A moment bootstrap for the extended Hubbard model on the kagome lattice at n = 1

Spin-½ electrons move on an infinite two-dimensional lattice with sites A, B and C in each cell. Each cell's bonds, with the far end's cell offset in brackets, are A–B, A–C, B–C, B–A(1,0), C–A(0,1), B–C(1,−1). Each site has four bonds.

  H = Σ_bonds [−t T_ij + V q_i q_j] + Σ_sites (U/2) q_i²,

with T_ij = Σ_σ (c†_iσ c_jσ + h.c.) and q_i = n_i − 1. Here t = 1, V = 3 and U = 10. There is n = 1 electron per site, and e is the ground-state energy per site. Which families of operators raise the lower bound on e most?

Bounds on e are rounded outwards (lower ones down, upper ones up). Gaps and percentages come from the rounded bounds.

For any operators O_a, the matrix ⟨O_a† O_b⟩ is positive semidefinite. The expectation values (moments) of a ground state averaged over the symmetries of H obey this. So the least energy of all symmetric moments that do, and that have the given density, is a lower bound, which a sum of squares certifies. Sites are named by position, so B10 is site B of cell (1,0). The equation of motion
  [c↑(A11), H] = −[c↑(B01) + c↑(C10) + c↑(B11) + c↑(C11)] + 10(n↓(A11) − ½) c↑(A11) + 3 [q(B01) + q(C10) + q(B11) + q(C11)] c↑(A11)
suggests which O to try.

Positive density matrices on single bonds, kept throughout, give e ≥ −4.5312. At that optimum the amplitudes g = ⟨c†_i↑ c_j↑⟩ around a site have Σg² = 4 × 0.49614² ≈ 0.985, above Pauli's limit ⟨n↑⟩(1 − ⟨n↑⟩) = 0.500 × 0.500 ≈ 0.250. Operators are taken from windows: those of radius 0 to 2, counted in bonds, around the sites A00 B00 hold 2, 7 and 17 sites. Taking as O every c_i and c†_i in the largest window gives −2.7318. That optimum has Σg² = 4 × 0.223² ≈ 0.199. The site is empty, spin up, spin down or doubly occupied with probabilities 0.4738, 0.0262, 0.0262 and 0.4738, for which Cauchy–Schwarz allows 0.0262(√0.4738 + √0.4738)² ≈ 0.050, so no state has these moments. Adding b_iσ = (2n_i,−σ − 1)c_iσ gives −2.3662. With windows of radius 0, 1 and 2 this bound is −4.5312, −2.4244 and −2.3662.

Upper bounds come from trial states. Uncorrelated sites, filled at random so as to minimize just the on-site terms, have energy 0. A Hartree–Fock state (local spins up to 0.44, hardly any net spin) gives e ≤ −0.4108. Separate strips holding 8/9 of the bonds, in matrix-product states of bond dimension 120, give e ≤ −0.4611. A gap is the distance from a lower bound to −0.4611, relative to the energy 0.4611 gained over the uncorrelated sites.

Each round now tries every remaining family and keeps the best. One-site operators fill the window of radius 2, and the others that of radius 1, which has 9 bonds. Here a pair i, j is a bond; a triple i, j, k is any three connected sites; l is two bonds from i; S is the spin. Adjoints and all spin components are included. The 3-site ρ is the density matrix of the sites A00 B00 C00, A01 B01 C10 and A00 B00 A10. A ground state also has ⟨[H, O]⟩ = 0, which is tried for number-conserving O of low degree whose equation needs no new moments. Trials above a size limit were skipped. Each entry is the rise of the rounded lower bound, in percent of the distance 1.9051 from −2.3662 to the upper bound, and 0 stands for anything under 0.05.
family | new moments at first | round 1 | round 2 | round 3 | round 4
{n_i, n_i², S_i, c†_i c_j} | 149 | 78.4 | 1.0 | 0.2 | 0
{c_i c_i, c_i c_j} | 53 | 23.3 | 0.4 | 0 | 0.1
q_i c_j | 105 | 79.5 | kept | kept | kept
S_i c_j | 132 | 8.1 | 5.9 | kept | kept
c†_i c_j c_j | 106 | 2.8 | 2.6 | 1.2 | not tried
S_i S_j | 29 | 0 | 0 | 0 | 0
q_i q_j | 13 | 0 | 0 | 0 | 0
S_i b_j | 132 | 8.1 | 3.0 | 1.3 | not tried
c†_i c_j c_k | 793 | 1.0 | 4.7 | 2.3 | kept
q_i q_j c_k | 495 | 25.8 | 0.4 | 0.1 | not tried
q_i c_l | 146 | 6.8 | 0.8 | 0.7 | not tried
S_i c_l | 175 | 0.8 | 0.3 | 0.6 | not tried
3-site ρ | 114 | 66.8 | 0.3 | 0 | 0
⟨[H, O]⟩ = 0 | 0 | no equations | 0 | 0 | 0.2
Once q_i c_j is in, the gain from c†_i c_j c_k grows from 1.0% to 4.7%. Most of what {n_i, n_i², S_i, c†_i c_j} offered in round 1 is also supplied by q_i c_j. Most of what 3-site ρ offered in round 1 is also supplied by q_i c_j.

In the ladder each row adds to those above it. The last columns are some uncertified means at one optimum. Sums and limits use their unrounded values.
added | moments | largest matrix | seconds for this solve alone | lower bound | gap | q_i² | T_ij | q_i q_j | S_i·S_j | Σg² | its Cauchy–Schwarz limit
bonds only | 10 | 4 | <0.1 | −4.5312 | 883% | 0.562 | 1.985 | −0.562 | −0.328 | 0.985 | 0.246
c_i | 23 | 17 | <0.1 | −2.7318 | 492% | 0.948 | 0.892 | −0.948 | −0.039 | 0.199 | 0.050
b_i | 53 | 34 | <0.1 | −2.3662 | 413% | 0.654 | 0.856 | −0.654 | −0.147 | 0.183 | 0.226
q_i c_j | 158 | 52 | 0.1 | −0.8513 | 85% | 0.176 | 0.668 | −0.066 | −0.383 | 0.112 | 0.145
S_i c_j | 335 | 70 | 0.2 | −0.7390 | 60% | 0.201 | 0.663 | −0.069 | −0.185 | 0.110 | 0.160
c†_i c_j c_k | 1433 | 136 | 5 | −0.6954 | 51% | 0.186 | 0.637 | −0.059 | −0.187 | 0.101 | 0.151
⟨[H, O]⟩ = 0 | 1433 | 136 | 4 | −0.6919 | 50% | 0.193 | 0.653 | −0.059 | −0.186 | 0.107 | 0.156
A spin with four neighbours has Σ_j S_i·S_j ≥ −1.5. In the row 'q_i c_j', a site holds a spin with probability 0.824, which allows −1.236, yet the sum is −1.530. The later rows respect this to 0.01.

From the bound −0.6919 after round 4, leaving out q_i c_j costs 1.5047; b_i costs 0.1064; c_i costs 0.0731; S_i c_j costs 0.0663; c†_i c_j c_k costs 0.0471; ⟨[H, O]⟩ = 0 costs 0.0035.

The gap 0.2308 of the best bound splits among the terms of H by the difference of their uncertified means:
term | coefficient per site | mean in the bound | in the best trial state | part of the gap
q_i² | 5 | 0.1934 | 0.1138 | −0.398
T_ij | −2 | 0.6531 | 0.4322 | 0.442
q_i q_j | 6 | −0.0587 | −0.0276 | 0.187

Result: −0.6919 ≤ e ≤ −0.4611, a gap of 50%. The best mean-field energy found, −0.4108, is too high by 0.0503 to 0.2811.